Rotating before bounding: five Pauli strings on two qubits

Each site has a spin ½ with Pauli matrices X, Y, Z, and a string is a product of these. Enclose the lowest eigenvalue E₀ of
  (a) H = X₁ − 2Z₁X₂ − 2X₁Z₂ + 2Z₁Z₂ + Z₁Y₂
  (b) H = −X₁ − 2Z₁X₂ − X₁Z₂ − 3Z₁Z₂ + Z₁Y₂
  (c) H = X₁ + Z₁X₂ − X₁Z₂ + 2Z₁Z₂ + 2Z₁Y₂
  (d) H = X₁ − Z₁X₂ + X₁Z₂ − Z₁Z₂ + Z₁Y₂

Bounds, including intermediate ones, are rounded outwards (lower ones down, upper ones up). Percentages come from the rounded numbers as printed.

(a) A sum Σ aP of mutually anticommuting strings squares to Σ a², so it is at least −√(Σ a²). Splitting the terms into such groups,
  X₁ − 2Z₁X₂ + 2Z₁Z₂ + Z₁Y₂ ≥ −√(1 + 4 + 4 + 1) = −√10
  −2X₁Z₂ ≥ −2
and E₀ ≥ −2 − √10 ≥ −5.1623.

A unitary U = exp(iθG/2) keeps the spectrum but changes this bound, so G and θ can be chosen to improve it. A string P that anticommutes with G becomes U†PU = cP + i·sPG, where c = cos θ and s = sin θ. G = Y₁ with c = 0.6, s = −0.8 sends
  X₁ → 0.6X₁ + 0.8Z₁, −2Z₁X₂ → −1.2Z₁X₂ + 1.6X₁X₂, −2X₁Z₂ → −1.2X₁Z₂ − 1.6Z₁Z₂, 2Z₁Z₂ → 1.2Z₁Z₂ − 1.6X₁Z₂, Z₁Y₂ → 0.6Z₁Y₂ − 0.8X₁Y₂
and gives H′ = 0.6X₁ + 0.8Z₁ − 1.2Z₁X₂ + 1.6X₁X₂ − 2.8X₁Z₂ − 0.4Z₁Z₂ + 0.6Z₁Y₂ − 0.8X₁Y₂.

Grouping again,
  0.6X₁ − 1.2Z₁X₂ − 0.4Z₁Z₂ + 0.6Z₁Y₂ ≥ −1.524
  0.8Z₁ + 1.6X₁X₂ − 2.8X₁Z₂ − 0.8X₁Y₂ ≥ −3.418
so E₀ ≥ −4.942.

For an upper bound, use the original H and take the state (unnormalized, with Z = 1 on ↑):
  (2 + i)|↑↑⟩ + 5|↑↓⟩ + (3 + i)|↓↑⟩ − 3|↓↓⟩ on sites 1 and 2, with ⟨X₁⟩ = ⟨Z₁Y₂⟩ = −16/49, ⟨X₁Z₂⟩ = 44/49, ⟨Z₁X₂⟩ = 38/49, ⟨Z₁Z₂⟩ = −3/7
This gives ⟨H⟩ = −16/49 − 2·(38/49) − 2·(44/49) + 2·(−3/7) − 16/49 = −34/7 ≤ −4.8571.

Hence −4.942 ≤ E₀ ≤ −4.8571, a gap of 1.7% of the trial energy's depth below the spectrum's mean (at 0). Numerically (uncertified) E₀ ≈ −4.8783, so the lower bound has 75% of the slack.

(b) Grouping the terms,
  −X₁ − 2Z₁X₂ − 3Z₁Z₂ + Z₁Y₂ ≥ −√(1 + 4 + 9 + 1) = −√15
  −X₁Z₂ ≥ −1
and E₀ ≥ −1 − √15 ≥ −4.8730.

G = Y₁ with c = 0.96, s = −0.28 sends
  −X₁ → −0.96X₁ − 0.28Z₁, −2Z₁X₂ → −1.92Z₁X₂ + 0.56X₁X₂, −X₁Z₂ → −0.96X₁Z₂ − 0.28Z₁Z₂, −3Z₁Z₂ → −2.88Z₁Z₂ + 0.84X₁Z₂, Z₁Y₂ → 0.96Z₁Y₂ − 0.28X₁Y₂
and gives H′ = −0.96X₁ − 0.28Z₁ − 1.92Z₁X₂ + 0.56X₁X₂ − 0.12X₁Z₂ − 3.16Z₁Z₂ + 0.96Z₁Y₂ − 0.28X₁Y₂.

Grouping again,
  −0.96X₁ − 1.92Z₁X₂ − 3.16Z₁Z₂ + 0.96Z₁Y₂ ≥ −3.939
  −0.28Z₁ + 0.56X₁X₂ − 0.12X₁Z₂ − 0.28X₁Y₂ ≥ −0.697
so E₀ ≥ −4.636.

For an upper bound, use the original H and take the state:
  7|↑↑⟩ + (2 − i)|↑↓⟩ + 3|↓↑⟩ + (−4 + 2i)|↓↓⟩ on sites 1 and 2, with ⟨X₁⟩ = 22/83, ⟨X₁Z₂⟩ = 62/83, ⟨Z₁X₂⟩ = 52/83, ⟨Z₁Y₂⟩ = −26/83, ⟨Z₁Z₂⟩ = 55/83
This gives ⟨H⟩ = −22/83 − 2·(52/83) − 62/83 − 3·(55/83) − 26/83 = −379/83 ≤ −4.5662.

Hence −4.636 ≤ E₀ ≤ −4.5662, a gap of 1.5% of the trial energy's depth below the spectrum's mean (at 0). Numerically E₀ ≈ −4.5715, so the lower bound has 92% of the slack.

(c) Grouping the terms,
  X₁ + Z₁X₂ + 2Z₁Z₂ + 2Z₁Y₂ ≥ −√(1 + 1 + 4 + 4) = −√10
  −X₁Z₂ ≥ −1
and E₀ ≥ −1 − √10 ≥ −4.1623.

G = Y₁ with c = 0.96, s = 0.28 sends
  X₁ → 0.96X₁ − 0.28Z₁, Z₁X₂ → 0.96Z₁X₂ + 0.28X₁X₂, −X₁Z₂ → −0.96X₁Z₂ + 0.28Z₁Z₂, 2Z₁Z₂ → 1.92Z₁Z₂ + 0.56X₁Z₂, 2Z₁Y₂ → 1.92Z₁Y₂ + 0.56X₁Y₂
and gives H′ = 0.96X₁ − 0.28Z₁ + 0.96Z₁X₂ + 0.28X₁X₂ − 0.4X₁Z₂ + 2.2Z₁Z₂ + 1.92Z₁Y₂ + 0.56X₁Y₂.

Grouping again,
  0.96X₁ + 0.96Z₁X₂ + 2.2Z₁Z₂ + 1.92Z₁Y₂ ≥ −3.221
  −0.28Z₁ + 0.28X₁X₂ − 0.4X₁Z₂ + 0.56X₁Y₂ ≥ −0.794
so E₀ ≥ −4.015.

For an upper bound, use the original H and take the state:
  (1 − 2i)|↑↑⟩ − 7|↑↓⟩ + (2 − 4i)|↓↑⟩ + 4|↓↓⟩ on sites 1 and 2, with ⟨X₁⟩ = −2/5, ⟨X₁Z₂⟩ = 38/45, ⟨Z₁X₂⟩ = −1/3, ⟨Z₁Y₂⟩ = −2/3, ⟨Z₁Z₂⟩ = −8/15
This gives ⟨H⟩ = −2/5 − 1/3 − 38/45 + 2·(−8/15) + 2·(−2/3) = −179/45 ≤ −3.9777.

Hence −4.015 ≤ E₀ ≤ −3.9777, a gap of 0.94% of the trial energy's depth below the spectrum's mean (at 0). Numerically E₀ ≈ −3.9874, so the lower bound has 74% of the slack.

(d) Grouping the terms,
  X₁ − Z₁X₂ − Z₁Z₂ + Z₁Y₂ ≥ −√(1 + 1 + 1 + 1) = −2
  X₁Z₂ ≥ −1
and E₀ ≥ −3.

G = Y₁ with c = 0.96, s = 0.28 sends
  X₁ → 0.96X₁ − 0.28Z₁, −Z₁X₂ → −0.96Z₁X₂ − 0.28X₁X₂, X₁Z₂ → 0.96X₁Z₂ − 0.28Z₁Z₂, −Z₁Z₂ → −0.96Z₁Z₂ − 0.28X₁Z₂, Z₁Y₂ → 0.96Z₁Y₂ + 0.28X₁Y₂
and gives H′ = 0.96X₁ − 0.28Z₁ − 0.96Z₁X₂ − 0.28X₁X₂ + 0.68X₁Z₂ − 1.24Z₁Z₂ + 0.96Z₁Y₂ + 0.28X₁Y₂.

Grouping again,
  0.96X₁ − 0.96Z₁X₂ − 1.24Z₁Z₂ + 0.96Z₁Y₂ ≥ −2.075
  −0.28Z₁ − 0.28X₁X₂ + 0.68X₁Z₂ + 0.28X₁Y₂ ≥ −0.836
so E₀ ≥ −2.911.

For an upper bound, use the original H and take the state:
  7|↑↑⟩ + (2 − 2i)|↑↓⟩ − 5|↓↑⟩ + (3 − 3i)|↓↓⟩ on sites 1 and 2, with ⟨X₁⟩ = −23/50, ⟨X₁Z₂⟩ = −47/50, ⟨Z₁X₂⟩ = 29/50, ⟨Z₁Y₂⟩ = −29/50, ⟨Z₁Z₂⟩ = 17/50
This gives ⟨H⟩ = −23/50 − 29/50 − 47/50 − 17/50 − 29/50 = −29/10 = −2.9.

Hence −2.911 ≤ E₀ ≤ −2.9, a gap of 0.38% of the trial energy's depth below the spectrum's mean (at 0). Numerically E₀ ≈ −2.9093, so the upper bound has 85% of the slack.